A waveguide of width 5 with three bulges

x | 0 | 2 | 4 | 8 | 9 | 12 | 16 | 19 | 23 | 24
ceiling | 5 | 9 | 6 | 4 | 6 | 8 | 7 | 7 | 5 | 4
floor | 0 | 1 | 0 | −1 | 0 | 1 | 1 | 0 | −1 | −1

Two hard walls run straight between these heights, and level beyond them. Bound the eigenvalues λₙ of −∇² below the continuum.

Bounds are rounded outwards (lower ones down, upper ones up), and all levels with the potential V are rounded down. Gaps and percentages come from the printed numbers, and those over 300% keep two significant digits.

The continuum's edge is π²/25 = 0.3947842. A cross-section of width w costs at least V = π²/w², so the lowest level of −f″ + Vf is a lower bound. Trial states f(x) times the local transverse ground state instead see W = V + (π²(a² + ab + b²)/3 + (a − b)²/4)/w², where a and b are the floor's and ceiling's slopes. So every level of −f″ + Wf is an upper bound (Born–Huang).

x | w | a, b | Ww²
0 to 2 | 5 to 8 | 1/2, 2 | 11π²/4 + 9/16 = 27.70
2 to 4 | 8 to 6 | −1/2, −3/2 | 25π²/12 + 1/4 = 20.81
4 to 8 | 6 to 5 | −1/4, −1/2 | 55π²/48 + 1/64 = 11.32
8 to 9 | 5 to 6 | 1, 2 | 10π²/3 + 1/4 = 33.15
9 to 12 | 6 to 7 | 1/3, 2/3 | 34π²/27 + 1/36 = 12.46
12 to 16 | 7 to 6 | 0, −1/4 | 49π²/48 + 1/64 = 10.09
16 to 19 | 6 to 7 | −1/3, 0 | 28π²/27 + 1/36 = 10.26
19 to 23 | 7 to 6 | −1/4, −1/2 | 55π²/48 + 1/64 = 11.32
23 to 24 | 6 to 5 | 0, −1 | 4π²/3 + 1/4 = 13.41

At the energy edge − κ², the solution that decays on the left starts with f′/f = κ. By Sturm, a level lies lower exactly if f has a node or ends with f′/f < −κ. In unit steps, integrate with each step's least V at κ = 0.39, and with its largest W at κ = 0.31. The integration carries unrounded values.

to x | w there | least V | f′/f | largest W | f′/f
1 | 13/2 | 0.234 | 0.274 | 1.108 | 0.765
2 | 8 | 0.154 | 0.142 | 0.656 | 0.644
3 | 7 | 0.154 | 0.045 | 0.425 | 0.473
4 | 6 | 0.201 | 0.003 | 0.578 | 0.508
5 | 23/4 | 0.274 | 0.034 | 0.343 | 0.367
6 | 11/2 | 0.299 | 0.086 | 0.374 | 0.325
7 | 21/4 | 0.326 | 0.154 | 0.411 | 0.330
8 | 5 | 0.358 | 0.231 | 0.453 | 0.363
9 | 6 | 0.274 | 0.213 | 1.326 | 0.895
10 | 19/3 | 0.246 | 0.179 | 0.346 | 0.500
11 | 20/3 | 0.222 | 0.134 | 0.311 | 0.342
12 | 7 | 0.201 | 0.081 | 0.280 | 0.241
13 | 27/4 | 0.201 | 0.036 | 0.221 | 0.129
14 | 13/2 | 0.217 | 0.010 | 0.239 | 0.060
15 | 25/4 | 0.234 | 0.0004 | 0.258 | 0.018
16 | 6 | 0.253 | 0.010 | 0.280 | −0.0002
17 | 19/3 | 0.246 | 0.014 | 0.285 | −0.014
18 | 20/3 | 0.222 | −0.007 | 0.256 | −0.058
19 | 7 | 0.201 | −0.049 | 0.231 | −0.136
20 | 27/4 | 0.201 | −0.096 | 0.249 | −0.216
21 | 13/2 | 0.217 | −0.135 | 0.268 | −0.316
22 | 25/4 | 0.234 | −0.167 | 0.290 | −0.477
23 | 6 | 0.253 | −0.188 | 0.315 | −0.876
24 | 5 | 0.274 | −0.193 | 0.536 | −3.496

The first ends above −0.39 with no node, so no level is below 0.2426. The second ends below −0.31, so λ₁ ≤ 0.2987. These and finer steps give these levels, where with V only the first is a bound:

step | levels with V | with W
1 | 0.2450, 0.2802, 0.3212 | 0.2948, 0.38910
1/4 | 0.2538, 0.2961, 0.3322 | 0.2851, 0.3776
1/32 | 0.2565, 0.3011, 0.3359 | 0.2825, 0.3743

Cutting off a lead 1.5 widths down with a Robin wall of coefficient κ leaves a tail that costs at least its threshold minus κ². So λₙ is at least the smaller of that and the cut region's n-th level, which finite elements bound by Lehmann–Goerisch. The same functions, with tails that decay at the rate κ, give upper bounds. Binding is the edge minus the upper bound.

n | κ | lower | upper | binding/edge | gap/binding
1 | 0.3421 | 0.277704 | 0.277716 | 29.7% | 0.010%
2 | 0.1861 | 0.360024 | 0.360112 | 8.78% | 0.25%
3 | 0.0991 | 0.384886 | 0.384951 | 2.49% | 0.66%

Neumann cuts at x = 0 and 24 leave level 4 at or above 0.4812, so exactly three levels lie below the edge. Of the binding energies of the first three, in steps of 1/32, V gives 118%, 270% and 600%, and W gives 96%, 59% and nothing.